The least nuclear charge that holds five bosons, one of charge −2 and four of charge −3

In the continuum, bosons of unit mass, one of charge −2 and four of charge −3, surround a fixed charge Z: H = Σ (pᵢ²/2 − Zqᵢ/rᵢ) + Σ qᵢqⱼ/rᵢⱼ, with qᵢ their charges' magnitudes. Bound Z*, the infimum of the Z at which the bottom E of its spectrum is an eigenvalue.

Bounds are rounded outwards (lower ones down, upper ones up). Gaps come from the printed bounds.

1. Lieb's argument. Let ψ be a normalizable ground state, and take the inner product of (H − E)ψ = 0 with rᵢψ, the weight being cut off far away if need be. The Hamiltonian without particle i is at least E, and the kinetic term is positive, as rp² + p²r > 0 by Hardy's inequality. So Σⱼ qᵢqⱼ⟨rᵢ/rᵢⱼ⟩ < Zqᵢ. Summed over any group, with rᵢ + rⱼ ≥ rᵢⱼ, this gives (Σq)² − Σq² < 2ZΣq. Taking in more and more of the particles:
Charge −3: Z > (12² − 4·9)/24 = 4.5
All particles: Z > (14² − (4 + 4·9))/28 = 39/7 ≥ 5.57

2. Adding the last particle. Multiply a lowest state of the others by e^(−ζr), whose normalized density has a potential nowhere above ζ. Symmetry needn't be imposed, as the lowest energy is always bosonic. The energy changes by at most ζ²/2 − 2(Z − 12)ζ for a charge −2 and ζ²/2 − 3(Z − 11)ζ for a charge −3. For Z > 12 each can be negative, so E lies below every threshold, and is an eigenvalue by the HVZ theorem.

Result: 5.57 ≤ Z* ≤ 12. Relative to the charge that makes it neutral, 14, the gaps are 53.6% (charge −3) and 45.9% (all particles).

At Z = 15, the best ζ in step 2 shows that removal costs I ≥ 6²/2 for a charge −2 and 12²/2 for a charge −3. The Hamiltonian without particle i is then at least E + Iᵢ, and step 1 sharpens to Σ Iᵢ⟨rᵢ⟩ < ZΣq − Σ qᵢqⱼ, over pairs. That gives 18⟨r⟩₂ + 288⟨r⟩₃ < 15·14 − 78 = 132, where the subscript is q. So the mean radii are below 7.34 and 0.459.

Second case. Bosons of unit mass, two of charge −2 and three of charge −3, surround a fixed charge Z: H = Σ (pᵢ²/2 − Zqᵢ/rᵢ) + Σ qᵢqⱼ/rᵢⱼ, with qᵢ their charges' magnitudes.

1. Lieb's argument.
Charge −3: Z > (9² − 3·9)/18 = 3
All particles: Z > (13² − (2·4 + 3·9))/26 = 67/13 ≥ 5.15

2. Adding the last particle. The energy changes by at most ζ²/2 − 2(Z − 11)ζ for a charge −2 and ζ²/2 − 3(Z − 10)ζ for a charge −3. For Z > 11 each can be negative, so E lies below every threshold, and is an eigenvalue by the HVZ theorem.

Result: 5.15 ≤ Z* ≤ 11. Relative to the charge that makes it neutral, 13, the gaps are 61.5% (charge −3) and 45.0% (all particles).

At Z = 14, the best ζ in step 2 shows that removal costs I ≥ 6²/2 for a charge −2 and 12²/2 for a charge −3. That gives 36⟨r⟩₂ + 216⟨r⟩₃ < 14·13 − 67 = 115, where the subscript is q. So the mean radii are below 3.20 and 0.533.

Third case. Bosons of unit mass, three of charge −2 and one of charge −3, surround a fixed charge Z: H = Σ (pᵢ²/2 − Zqᵢ/rᵢ) + Σ qᵢqⱼ/rᵢⱼ, with qᵢ their charges' magnitudes.

1. Lieb's argument.
All particles: Z > (9² − (3·4 + 9))/18 = 10/3 ≥ 3.33

2. Adding the last particle. The energy changes by at most ζ²/2 − 2(Z − 7)ζ for a charge −2 and ζ²/2 − 3(Z − 6)ζ for a charge −3. For Z > 7 each can be negative, so E lies below every threshold, and is an eigenvalue by the HVZ theorem.

Result: 3.33 ≤ Z* ≤ 7. The gap is 40.8% of the charge that makes it neutral, 9.

At Z = 10, the best ζ in step 2 shows that removal costs I ≥ 6²/2 for a charge −2 and 12²/2 for a charge −3. That gives 54⟨r⟩₂ + 72⟨r⟩₃ < 10·9 − 30 = 60, where the subscript is q. So the mean radii are below 1.12 and 0.834.

Fourth case. Bosons of unit mass, four of charge −2 and two of charge −3, surround a fixed charge Z: H = Σ (pᵢ²/2 − Zqᵢ/rᵢ) + Σ qᵢqⱼ/rᵢⱼ, with qᵢ their charges' magnitudes.

1. Lieb's argument.
Charge −3: Z > (6² − 2·9)/12 = 1.5
All particles: Z > (14² − (4·4 + 2·9))/28 = 81/14 ≥ 5.78

2. Adding the last particle. The energy changes by at most ζ²/2 − 2(Z − 12)ζ for a charge −2 and ζ²/2 − 3(Z − 11)ζ for a charge −3. For Z > 12 each can be negative, so E lies below every threshold, and is an eigenvalue by the HVZ theorem.

Result: 5.78 ≤ Z* ≤ 12. Relative to the charge that makes it neutral, 14, the gaps are 75.0% (charge −3) and 44.4% (all particles).

At Z = 15, the best ζ in step 2 shows that removal costs I ≥ 6²/2 for a charge −2 and 12²/2 for a charge −3. That gives 72⟨r⟩₂ + 144⟨r⟩₃ < 15·14 − 81 = 129, where the subscript is q. So the mean radii are below 1.80 and 0.896.